Diffusion coefficient of a generalized exclusion process with up to 2 particles a site

Each site of an infinite chain holds 0 to 2 particles. Strings of adjacent sites change at these rates:
10 ⇌ 01: 1 both ways
11 ⇌ 02: 1 both ways
20 ⇌ 11: 1 both ways
21 ⇌ 12: 3 both ways
In equilibrium the sites are independent, and 0, 1, 2 have probabilities 4/7, 2/7, 1/7. Particles are conserved, so there is no gap: if nothing else is conserved, hydrodynamics predicts that a wave of small wave number k relaxes at the rate Dk². Bound the Green–Kubo coefficient D.

Bounds are rounded outwards (lower ones down, upper ones up). Percentages come from the printed bounds, and the one after “at least” is rounded down.

The density is 4/7, and the particle number's variance per site is χ = 26/49. By the Varadhan–Spohn formula, Dχ is the infimum of ΣPc(d + δG)². The sum is over the forward moves, of probability P, rate c and particle displacement d, and δG is the change in any weighted count G of local patterns. G = 0 gives Dχ ≤ (8/49) + (4/49) + (4/49) + (2/49)(3) = 22/49, so D ≤ 11/13.

Upper bounds. Let N count a pattern, with * for any site. Scaling one count optimally removes b²/A, where b = ΣPc·d·δG and A = ΣPc·δG². For G = N(12) − N(21), the flux Pc splits by (d, δG) as (1, −1): 144/2401, (1, 0): 558/2401, (1, 1): 272/2401, (1, 2): 104/2401. The distinct gains from a pattern of up to 3 sites that contains no 0, alone or less its mirror image:
G | b | A | D ≤
N(12) | 24/343 | 344/2401 | 0.7818
N(112) | 48/2401 | 0.06881 | 0.8353
N(122) | 24/2401 | 0.02863 | 0.8396
N(12) − N(21) | 48/343 | 832/2401 | 0.7397
N(112) − N(211) | 96/2401 | 0.1178 | 0.8206
N(122) − N(221) | 48/2401 | 0.04134 | 0.8280
Together, N(12) − N(21) and N(1*2) − N(2*1) have A = [[832,−176], [−176,768]]/2401 and b = (48/343, 0). The weights −A⁻¹b = (−0.424, −0.0973) remove b·A⁻¹b, and give D ≤ 0.7343.

Lower bounds. Take other reversible rates a, of either sign, on the same moves, such that forward minus backward rates in a window equal h(window less its last site) − h(window less its first). Then ΣPa·δG = 0 for every G, and Cauchy–Schwarz gives Dχ ≥ (ΣPad)²/Σ(Pa²/c).
With each rule padded to 2 sites, take a = 2 for 10→01, 3 for 11→02, 3 for 20→11, 1 for 21→12. Then h = 2[1] + 3[2], where brackets test a pattern. So Dχ ≥ (6/7)²/(314/147), and D ≥ 0.6482.
With each rule padded to 4 sites, take a = 8 for 0100→0010, 8 for 0101→0011, 6 for 0102→0012, 8 for 1100→1010, 8 for 1101→1011, 6 for 1102→1012, 6 for 2100→2010, 6 for 2101→2011, 4 for 2102→2012, 9 for 0110→0020, 12 for 0111→0021, 14 for 0112→0022, 7 for 1110→1020, 10 for 1111→1021, 12 for 1112→1022, 4 for 2110→2020, 7 for 2111→2021, 9 for 2112→2022, 9 for 0200→0110, 7 for 0201→0111, 4 for 0202→0112, 12 for 1200→1110, 10 for 1201→1111, 7 for 1202→1112, 14 for 2200→2110, 12 for 2201→2111, 9 for 2202→2112, 6 for 0210→0120, 14 for 0211→0121, 8 for 0212→0122, 14 for 1210→1120, 22 for 1211→1121, 16 for 1212→1122, 8 for 2210→2120, 16 for 2211→2121, 10 for 2212→2122. Then h = 8[*1*] − 2[*12] + 9[*2*] + 3[*21] + 5[*22] + 2[1*2] − 5[111] − 10[112] + 3[12*] + 5[121] − 5[122] + 2[2*1] + 5[2*2] − 2[21*] − 10[211] − 5[212] + 5[22*] − 5[221] − 10[222]. So Dχ ≥ (156/49)²/(63312/2401), and D ≥ 0.7244.

Optimizing over all patterns, or all such rates, within a window:
sites | independent choices of a | D ≥ | D ≤ | seconds
2 | 2 | 0.6483 | 0.7397 | <0.01
3 | 2 | 0.6483 | 0.7335 | 0.01
4 | 8 | 0.7250 | 0.7326 | 0.1
5 | 16 | 0.7267 | 0.7325 | 1
6 | 54 | 0.7313 | – | 0.6

So 0.7313 ≤ D ≤ 0.7325, a width of 0.16% of the upper bound. The uncorrelated estimate G = 0 is too high by at least 15%. With the same rates at other densities (a on 5 sites, G on 4):
density | bound from G = 0 | D ≥ | D ≤
20/343 | 0.9144 | 0.9086 | 0.9088
8/43 | 0.8361 | 0.8021 | 0.8032
24/19 | 1.163 | 0.9856 | 1.008
180/103 | 1.803 | 1.718 | 1.733